Ternary alloy on the stretched diamond lattice: how to share the energy among clusters

The infinite stretched diamond lattice has sites (0,0,0), (1,1,1), repeated with periods (2,2,0), (2,−2,0) and (2,0,2), with metric R² = x² + y² + 3z². Each site holds an atom X, Y or Z. An X or Y has the energy −μ, and a pair of them has V, labelled by its symmetry class and species. Z has no energy.

class | R² | example | pairs per site
1 | 5 | (0,0,0) to (1,1,1) | 2

Bound the ground-state energy per site, E₀, for (V₁_XX, V₁_YY, V₁_XY, μ_X, μ_Y) = (8, 5, −3, 7, 3), (12, 3, 10, 11, 7) and (4, 3, 3, 2, 9).

With θ and P the fractions of sites and of ordered pairs that hold those species, the energy per site is E = 2V₁_XX P₁_XX + 2V₁_YY P₁_YY + 4V₁_XY P₁_XY − μ_X θ_X − μ_Y θ_Y. If a cluster's energy ε averages to E over its symmetry images, then E₀ ≥ min ε. Equal shares divide each coefficient by the number of such terms in the cluster. Optimized shares, from a linear program, move weight between terms that are congruent under the lattice's symmetries. Consistent marginals also allow differences of congruent products that are not in H, which average to zero too. Every bound is checked exactly on all states. The clusters need not be nested, and a site's letter also stands for its value.

sites | cluster | terms in θ_X, θ_Y, P₁_XX, P₁_YY, P₁_XY | states up to symmetry
2 | a (0,0,0), b (1,1,1) | 2, 2, 1, 1, 2 | 6
3 | a (0,0,0), b (2,2,0), c (1,1,1) | 3, 3, 2, 2, 4 | 18
5 | a (0,0,0), b (2,2,0), c (1,1,1), d (2,0,2), e (0,2,2) | 5, 5, 4, 4, 8 | 63
6 | a (1,−1,−1), b (2,−2,0), c (0,0,0), d (3,−1,1), e (1,1,1), f (2,0,2) | 6, 6, 6, 6, 12 | 216
8 | a (1,−1,−1), b (3,1,−1), c (2,−2,0), d (0,0,0), e (4,0,0), f (2,2,0), g (3,−1,1), k (1,1,1) | 8, 8, 8, 8, 16 | 954

The 2-site cluster can be checked by hand. The table below lists its states up to symmetry, with their sums of the terms in θ_X, θ_Y, P₁_XX, P₁_YY, P₁_XY, and their energies.
For (8, 5, −3, 7, 3), equal shares for (θ_X, θ_Y, P₁_XX, P₁_YY, P₁_XY) are (−7/2, −3/2, 16, 10, −6), which gives ε₁ ≥ −11.
For (12, 3, 10, 11, 7), equal shares are (−11/2, −7/2, 24, 6, 20), which gives ε₂ ≥ −11/2.
For (4, 3, 3, 2, 9), equal shares are (−1, −9/2, 8, 6, 6), which gives ε₃ ≥ −9/2.

ab | sums of its terms | 2ε₁ | 2ε₂ | 2ε₃
ZZ | 0, 0, 0, 0, 0 | 0 | 0 | 0
ZX | 1, 0, 0, 0, 0 | −7 | −11 | −2
ZY | 0, 1, 0, 0, 0 | −3 | −7 | −9
XX | 2, 0, 1, 0, 0 | 18 | 26 | 12
XY | 1, 1, 0, 0, 1 | −22 | 22 | 1
YY | 0, 2, 0, 1, 0 | 14 | −2 | −6

For (8, 5, −3, 7, 3), take species Y where x ≡ 0 mod 2; otherwise species X (2-site cell). Its moments (θ_X, θ_Y, P₁_XX, P₁_YY, P₁_XY) are (1/2, 1/2, 0, 0, 1/2), so E₀ ≤ −11. The table gives a lowest state of each cluster under equal shares, and its lower bounds. Gaps, in brackets, are relative to the ordering energy (a uniformly random configuration’s energy minus this one’s), −16/9 + 11 = 83/9. Consistent marginals gain nothing over optimized shares on these clusters. An entry “same” repeats the bound to its left.

sites | lowest state | equal | optimized
2 | XY | −11 | same
3 | XXY | −35/3 (7.2%) | −11
5 | XXYXX | −61/5 (13%) | −11
6 | XYYXXY | −11 | same
8 | XXYYYYXX | −11 | same

So E₀ = −11. On 3 sites equal shares pick XXY, which, averaged over the cluster's symmetries, gives ⟨aʸcˣ⟩ = 0 but ⟨aˣcʸ⟩ = 1 (aˣ is 1 if a holds X, and otherwise 0), although these are congruent.

For (12, 3, 10, 11, 7), take species X where x ≡ 0 mod 2; otherwise species Z (2-site cell). Its moments are (1/2, 0, 0, 0, 0), so E₀ ≤ −11/2. Gaps, in brackets, are relative to the ordering energy, 16/9 + 11/2 = 131/18. Consistent marginals gain nothing over optimized shares on these clusters.

sites | lowest state | equal | optimized
2 | ZX | −11/2 | same
3 | XXZ | −22/3 (25%) | −11/2
5 | XXZXX | −44/5 (45%) | −11/2
6 | ZXXZZX | −11/2 | same
8 | ZZXXXXZZ | −11/2 | same

So E₀ = −11/2. On 3 sites equal shares pick XXZ, which gives ⟨aˣ⟩ = 1 but ⟨cˣ⟩ = 0.

For (4, 3, 3, 2, 9), take species Y where x ≡ 1 mod 2; otherwise species Z (2-site cell). Its moments are (0, 1/2, 0, 0, 0), so E₀ ≤ −9/2. Gaps, in brackets, are relative to the ordering energy, −7/9 + 9/2 = 67/18. Consistent marginals gain nothing over optimized shares on these clusters.

sites | lowest state | equal | optimized
2 | ZY | −9/2 | same
3 | YYZ | −6 (40%) | −9/2
5 | YYZYY | −36/5 (73%) | −9/2
6 | ZYYZZY | −9/2 | same
8 | ZZYYYYZZ | −9/2 | same

So E₀ = −9/2. On 3 sites equal shares pick YYZ, which gives ⟨aʸ⟩ = 1 but ⟨cʸ⟩ = 0.

The linear programs for the two largest clusters took 0.08 s on 6 sites and 0.3 s on 8 sites.